Density inequalities against level counting for Fr

In atomic units and in the continuum, 87 electrons around a fixed charge 87 have H = Σ (pᵢ²/2 − 87/rᵢ) + Σ 1/rᵢⱼ, with 3741 pairs. Bound the lowest energy E.

Final and intermediate bounds are rounded outwards (lower ones down, upper ones up) unless marked ≈, with the constant K rounded down. Gaps come from the printed bounds.

1. No repulsion. The kinetic energy at density ρ is at least K∫ρ^(5/3) (Lieb–Thirring), with K = 2.23 (Frank, Hundertmark, Jex and Nam), and Kρ^(5/3) − Wρ ≥ −cW₊^(5/2) with c = 0.4(0.6/K)^(3/2). Here c ≤ 0.0559. Write 87/r = W + 87/0.46, so that W > 0 only for r < 0.46 and ∫W₊^(5/2) = (5π²/4)·87^(5/2)·√0.46 ≤ 590800. Then E ≥ −0.0559·590800 − 87·87/0.46 ≥ −49490.

2. Screening. By Lieb and Oxford, Σ 1/rᵢⱼ averages at least the Hartree energy D less 1.68∫ρ^(4/3). Since 1.68ρ^(4/3) ≤ 0.06ρ^(5/3) + 0.84²ρ/0.06, that costs 0.84²·87/0.06 ≤ 1024 and leaves K = 2.17, with c ≤ 0.0582. By convexity D ≥ ∫ρu/r − ½∫u′²dr for any u(r) with u(0) = 0.
Take u = 87 − 87(1 − x)² for x = r/0.41 below 1, and u = 87 beyond. Then (87 − u)/r = W, with W = 87(1 − x)²/r inside and W = 0 outside.
½∫u′²dr = (87²·4/3)/0.82 ≤ 12310 and ∫W₊^(5/2) = 4π·(512/693)·87^(5/2)·√0.41 ≤ 419700, so
E ≥ −0.0582·419700 − 12310 − 1024 ≥ −37770.
With u = 87 − 87/(1 + 3.8r)² the potential left over has rW = 87/(1 + 3.8r)².
½∫u′²dr = 2·87²·3.8/5 ≤ 11510 and ∫W₊^(5/2) = (35π²/32)·87^(5/2)/√3.8 ≤ 391000, so
E ≥ −0.0582·391000 − 11510 − 1024 ≥ −35300.

3. Counting levels instead. Without repulsion the electrons fill the shells −7569/(2n²) as 2, 8, 18, 32, 27, and E ≥ −(7569/2)·(2 + 8/4 + 18/9 + 32/16 + 27/25) ≥ −34370.

4. A trial state. For this bound, take the filling 1s² 2p⁶ 2s² 3d¹⁰ 3s² 3p⁶ 4f¹⁴ 4s² 4p⁶ 4d¹⁰ 5g¹⁸ 5s² 5p⁶ 5d¹, which needn't be the atom's own. Average over determinants and drop exchange. By Newton's theorem each pair repels by at most ⟨1/r⟩ of its later member, so each subshell sees a point charge Z* and can be hydrogenic. Within a nodeless one there is a further factor 1 − C(4n, 2n)/16ⁿ, at most 5/8 for 1s, 0.73 for 2p, 0.78 for 3d, 0.81 for 4f and 0.83 for 5g. Some combination of hydrogenic 3d, 4d and 5d is orthogonal to the 3d and 4d already chosen, and serves as 5d with energy at most −Z*²/50; likewise for 2s, 3s, 3p, 4s, 4p, 4d, 5s and 5p.
1s²: Z* = 87 − 5/16 = 86.6875, energy −2·86.6875²/2 ≤ −7514
2p⁶: Z* = 87 − 2 − 2.5·0.73 = 83.175, energy −6·83.175²/8 ≤ −5188
2s²: Z* = 87 − 8 − 0.5 = 78.5, energy −2·78.5²/8 ≤ −1540
3d¹⁰: Z* = 87 − 10 − 4.5·0.78 = 73.49, energy −10·73.49²/18 ≤ −3000
3s²: Z* = 87 − 20 − 0.5 = 66.5, energy −2·66.5²/18 ≤ −491
3p⁶: Z* = 87 − 22 − 2.5 = 62.5, energy −6·62.5²/18 ≤ −1302
4f¹⁴: Z* = 87 − 28 − 6.5·0.81 = 53.735, energy −14·53.735²/32 ≤ −1263
4s²: Z* = 87 − 42 − 0.5 = 44.5, energy −2·44.5²/32 ≤ −123
4p⁶: Z* = 87 − 44 − 2.5 = 40.5, energy −6·40.5²/32 ≤ −307
4d¹⁰: Z* = 87 − 50 − 4.5 = 32.5, energy −10·32.5²/32 ≤ −330
5g¹⁸: Z* = 87 − 60 − 8.5·0.83 = 19.945, energy −18·19.945²/50 ≤ −143
5s²: Z* = 87 − 78 − 0.5 = 8.5, energy −2·8.5²/50 ≤ −2.8
5p⁶: Z* = 87 − 80 − 2.5 = 4.5, energy −6·4.5²/50 ≤ −2.4
5d¹: Z* = 87 − 86 = 1, energy −1²/50 = −0.02
The sum is −21206.22, and rounding up, E ≤ −21200.

Result: −34370 ≤ E ≤ −21200. Relative to the trial state's total binding, 21200, the gaps are 133% (Lieb–Thirring), 78.2% (quadratic screening), 66.5% (algebraic screening) and 62.1% (bare shells). A numerical mean field gives −22480 (uncertified), 11890 above the lower bound and 1280 below the upper. Steps 1 and 3 bound the same operator, and step 1 is 15120 lower. With its radius retuned it scales as 1/K, so the semiclassical K = 2.871 would give −49490·2.23/2.871 ≈ −38400. Screening wins back 14190, which is less than that loss of 15120.

Second case. Density inequalities against level counting for Fm¹³⁺. 87 electrons around a fixed charge 100 have H = Σ (pᵢ²/2 − 100/rᵢ) + Σ 1/rᵢⱼ, with 3741 pairs.

1. No repulsion. Here c ≤ 0.0559. Write 100/r = W + 100/0.4, so that W > 0 only for r < 0.4 and ∫W₊^(5/2) = (5π²/4)·100^(5/2)·√0.4 ≤ 780300. Then E ≥ −0.0559·780300 − 87·100/0.4 ≥ −65370.

2. Screening. By Lieb and Oxford, Σ 1/rᵢⱼ averages at least the Hartree energy D less 1.68∫ρ^(4/3). Since 1.68ρ^(4/3) ≤ 0.05ρ^(5/3) + 0.84²ρ/0.05, that costs 0.84²·87/0.05 ≤ 1228 and leaves K = 2.18, with c ≤ 0.0578. By convexity D ≥ ∫ρu/r − ½∫u′²dr for any u(r) with u(0) = 0.
Take u = 100 − 13x − 100(1 − x)² for x = r/0.4 below 1, and u = 87 beyond. Then (100 − u)/r = W + 13/0.4, with W = 100(1 − x)²/r inside and W ≤ 0 outside.
½∫u′²dr = (100²·4/3 − 2·13·100 + 13²)/0.8 ≤ 13630 and ∫W₊^(5/2) = 4π·(512/693)·100^(5/2)·√0.4 ≤ 587200, so
E ≥ −0.0578·587200 − 13630 − 87·13/0.4 − 1228 ≥ −51630.
Take u = 100 − 13x − 100(1 − x)⁴ for x = r/0.7 below 1, and u = 87 beyond. Then (100 − u)/r = W + 13/0.7, with W = 100(1 − x)⁴/r inside and W ≤ 0 outside.
½∫u′²dr = (100²·16/7 − 2·13·100 + 13²)/1.4 ≤ 14600 and ∫W₊^(5/2) = 4π·(524288/969969)·100^(5/2)·√0.7 ≤ 568300, so
E ≥ −0.0578·568300 − 14600 − 87·13/0.7 − 1228 ≥ −50300.

3. Counting levels instead. Without repulsion the electrons fill the shells −5000/n² as 2, 8, 18, 32, 27, and E ≥ −5000·(2 + 8/4 + 18/9 + 32/16 + 27/25) = −45400.

4. A trial state.
1s²: Z* = 100 − 5/16 = 99.6875, energy −2·99.6875²/2 ≤ −9937
2p⁶: Z* = 100 − 2 − 2.5·0.73 = 96.175, energy −6·96.175²/8 ≤ −6937
2s²: Z* = 100 − 8 − 0.5 = 91.5, energy −2·91.5²/8 ≤ −2093
3d¹⁰: Z* = 100 − 10 − 4.5·0.78 = 86.49, energy −10·86.49²/18 ≤ −4155
3s²: Z* = 100 − 20 − 0.5 = 79.5, energy −2·79.5²/18 ≤ −702
3p⁶: Z* = 100 − 22 − 2.5 = 75.5, energy −6·75.5²/18 ≤ −1900
4f¹⁴: Z* = 100 − 28 − 6.5·0.81 = 66.735, energy −14·66.735²/32 ≤ −1948
4s²: Z* = 100 − 42 − 0.5 = 57.5, energy −2·57.5²/32 ≤ −206
4p⁶: Z* = 100 − 44 − 2.5 = 53.5, energy −6·53.5²/32 ≤ −536
4d¹⁰: Z* = 100 − 50 − 4.5 = 45.5, energy −10·45.5²/32 ≤ −646
5g¹⁸: Z* = 100 − 60 − 8.5·0.83 = 32.945, energy −18·32.945²/50 ≤ −390
5s²: Z* = 100 − 78 − 0.5 = 21.5, energy −2·21.5²/50 ≤ −18
5p⁶: Z* = 100 − 80 − 2.5 = 17.5, energy −6·17.5²/50 ≤ −36
5d¹: Z* = 100 − 86 = 14, energy −14²/50 ≤ −3.9
The sum is −29507.9, and rounding up, E ≤ −29500.

Result: −45400 ≤ E ≤ −29500. Relative to the trial state's total binding, 29500, the gaps are 122% (Lieb–Thirring), 75.0% (quadratic screening), 70.5% (quartic screening) and 53.9% (bare shells). A numerical mean field gives −31240 (uncertified). Steps 1 and 3 bound the same operator, and step 1 is 19970 lower. With its radius retuned it scales as 1/K, so the semiclassical K = 2.871 would give −65370·2.23/2.871 ≈ −50800. Screening wins back 15070, which is less than that loss of 19970.